Four particles on a line with contact forces, of masses 1, 1, 1 and 1

In the 1D continuum (ħ = 1), four particles with masses 1, 1, 1 and 1 have
H = p₁²/2 + p₂²/2 + p₃²/2 + p₄²/2 − 2δ(x₁₃) + δ(x₁₄) − δ(x₂₃) − δ(x₂₄) − 6δ(x₃₄).
E is the bottom of the spectrum at zero total momentum, with no exchange symmetry imposed. Here xᵢⱼ = xᵢ − xⱼ.

Final and intermediate bounds are rounded outwards (lower ones down, upper ones up). Percentage gaps come from the printed bounds.

1. Pairs. If the momentum k is conjugate to a separation x, the lowest level of ak² − gδ(x) is −g²/(4a). A sum of such terms is at least the sum of their minima, and repulsions can be dropped. If each particle splits its kinetic energy equally among its attractive pairs, they get a = 2/3, 5/12, 1/2, 5/12, and E ≥ −(4/(2/3) + 1/(5/12) + 1/(1/2) + 36/(5/12))/4 = −24.2.

2. Local energy. The kinks of ψ = exp(−(1/2)(2|x₁₃| − |x₁₄| + |x₂₃| + |x₂₄| + 6|x₃₄|)) cancel every δ. With the particles in a given order, ψ decays along each gap at a rate that sums the coefficients across it. Let Q = Σ (change of rate at a particle)²/(its mass). With rates in units of 1/2, Hψ/ψ = −(1/8)Q. Up to symmetry the orders are
1234: rates 1, 3, 6; Q = 1² + 2² + 3² + 6² = 50
1243: rates 1, 3, 9; Q = 1² + 2² + 6² + 9² = 122
1324: rates 1, 6, 6; Q = 1² + 5² + 6² = 62
1342: rates 1, 6, 2; Q = 1² + 5² + 4² + 2² = 46
1423: rates 1, 9, 9; Q = 1² + 8² + 9² = 146
1432: rates 1, 9, 2; Q = 1² + 8² + 7² + 2² = 118
2134: rates 2, 3, 6; Q = 2² + 1² + 3² + 6² = 50
2143: rates 2, 3, 9; Q = 2² + 1² + 6² + 9² = 122
2314: rates 2, 9, 6; Q = 2² + 7² + 3² + 6² = 98
2413: rates 2, 6, 9; Q = 2² + 4² + 3² + 9² = 110
3124: rates 9, 6, 6; Q = 9² + 3² + 6² = 126
3214: rates 9, 9, 6; Q = 9² + 3² + 6² = 126
By Barta's inequality the worst order, 1423, gives E ≥ −(1/8)·146 = −18.25.

3. The same ψ as a trial state. An order's weight is its relative multiplicity (1 unless marked) over the product of its rates:
Σ weights = 1/18 + 1/27 + 1/36 + 1/12 + 1/81 + 1/18 + 1/36 + 1/54 + 1/108 + 1/108 + 1/324 + 1/486 = 83/243 ≤ 0.34157,
Σ weights·Q = 50/18 + 122/27 + 62/36 + 46/12 + 146/81 + 118/18 + 50/36 + 122/54 + 98/108 + 110/108 + 126/324 + 126/486 = 2222/81 ≥ 27.432,
so E ≤ −(1/8)·27.432/0.34157 ≤ −10.03.

Result: −18.25 ≤ E ≤ −10.03. Relative to the trial state's total binding, 10.03, the gaps are 141% (equal shares) and 82.0% (local energy). Orders equivalent to 1423 hold 3.6% of ψ², and those equivalent to 1342, with the largest weight, hold 24.4%.

The same argument bounds each pair of fragments. Their largest Q (0 for one without attraction) add up to one of these values, each shown for one split:
234 and 1: 7² + 7² = 98
134 and 2: 1² + 7² + 8² = 114
124 and 3: 1² + 2² + 1² = 6
123 and 4: 2² + 1² + 3² = 14
34 and 12: 6² + 6² = 72
24 and 13: 1² + 1² + 2² + 2² = 10
23 and 14: 1² + 1² = 2
So the break-up threshold is at least −(1/8)·114 = −14.25, which is too low for −10.03 to prove binding.

Second case. Four particles with masses 1, 1, 1 and 1 have
H = p₁²/2 + p₂²/2 + p₃²/2 + p₄²/2 − 4δ(x₁₂) − δ(x₁₃) − δ(x₁₄) − δ(x₂₃) − δ(x₂₄) − 4δ(x₃₄).

1. Pairs. If each particle splits its kinetic energy equally among its pairs, they get a = 1/3, 1/3, 1/3, 1/3, 1/3, 1/3, and E ≥ −(2·16/(1/3) + 4/(1/3))/4 = −27.

2. Local energy. The kinks of ψ = exp(−(1/2)(4|x₁₂| + |x₁₃| + |x₁₄| + |x₂₃| + |x₂₄| + 4|x₃₄|)) cancel every δ. With rates in units of 1/2, Hψ/ψ = −(1/8)Q. Up to symmetry, with relative multiplicities marked ×, the orders are
1234 (×2): rates 6, 4, 6; Q = 6² + 2² + 2² + 6² = 80
1324 (×2): rates 6, 10, 6; Q = 6² + 4² + 4² + 6² = 104
1342: rates 6, 10, 6; Q = 6² + 4² + 4² + 6² = 104
3124: rates 6, 10, 6; Q = 6² + 4² + 4² + 6² = 104
By Barta's inequality a worst order, 1324, gives E ≥ −(1/8)·104 = −13.

3. The same ψ as a trial state.
Σ weights = 2/144 + 2/360 + 1/360 + 1/360 = 0.025,
Σ weights·Q = 160/144 + 208/360 + 104/360 + 104/360 = 34/15 ≥ 2.2666,
so E ≤ −(1/8)·2.2666/0.025 ≤ −11.33.

Result: −13 ≤ E ≤ −11.33. Relative to the trial state's total binding, 11.33, the gaps are 138% (equal shares) and 14.7% (local energy). Orders equivalent to 1324 hold 22.2% of ψ², and those equivalent to 1234, with the largest weight, hold 55.6%.

The same argument bounds each pair of fragments. Their largest Q add up to one of these values, each shown for one split:
234 and 1: 5² + 5² = 50
34 and 12: 4² + 4² + 4² + 4² = 64
24 and 13: 1² + 1² + 1² + 1² = 4
So the break-up threshold is at least −(1/8)·64 = −8, and the cluster is bound by at least 3.33.

Third case. Four particles with masses 1, 1, 1 and 1 have
H = p₁²/2 + p₂²/2 + p₃²/2 + p₄²/2 − δ(x₁₃) − δ(x₁₄) − δ(x₂₃) − δ(x₂₄) − 2δ(x₃₄).

1. Pairs. If each particle splits its kinetic energy equally among its attractive pairs, they get a = 5/12, 5/12, 5/12, 5/12, 1/3, and E ≥ −(4/(5/12) + 4/(1/3))/4 = −5.4.

2. Local energy. The kinks of ψ = exp(−(1/2)(|x₁₃| + |x₁₄| + |x₂₃| + |x₂₄| + 2|x₃₄|)) cancel every δ. With rates in units of 1/2, Hψ/ψ = −(1/8)Q. Up to symmetry, with relative multiplicities marked ×, the orders are
1234 (×2): rates 2, 4, 4; Q = 2² + 2² + 4² = 24
1324 (×2): rates 2, 4, 4; Q = 2² + 2² + 4² = 24
1342: rates 2, 4, 2; Q = 2² + 2² + 2² + 2² = 16
3124: rates 4, 4, 4; Q = 4² + 4² = 32
By Barta's inequality the worst order, 3124, gives E ≥ −(1/8)·32 = −4.

3. The same ψ as a trial state.
Σ weights = 2/32 + 2/32 + 1/16 + 1/64 = 13/64 ≤ 0.20313,
Σ weights·Q = 48/32 + 48/32 + 16/16 + 32/64 = 4.5,
so E ≤ −(1/8)·4.5/0.20313 = −6250/2257 ≤ −2.769.

Result: −4 ≤ E ≤ −2.769. Relative to the trial state's total binding, 2.769, the gaps are 95.0% (equal shares) and 44.5% (local energy). Orders equivalent to 3124 hold 7.7% of ψ², and those equivalent to 1234, with the joint largest weight, hold 30.8%.

The same argument bounds each pair of fragments. Their largest Q add up to one of these values, each shown for one split:
234 and 1: 3² + 3² = 18
124 and 3: 1² + 1² + 2² = 6
34 and 12: 2² + 2² = 8
24 and 13: 1² + 1² + 1² + 1² = 4
So the break-up threshold is at least −(1/8)·18 = −2.25, and the cluster is bound by at least 0.519.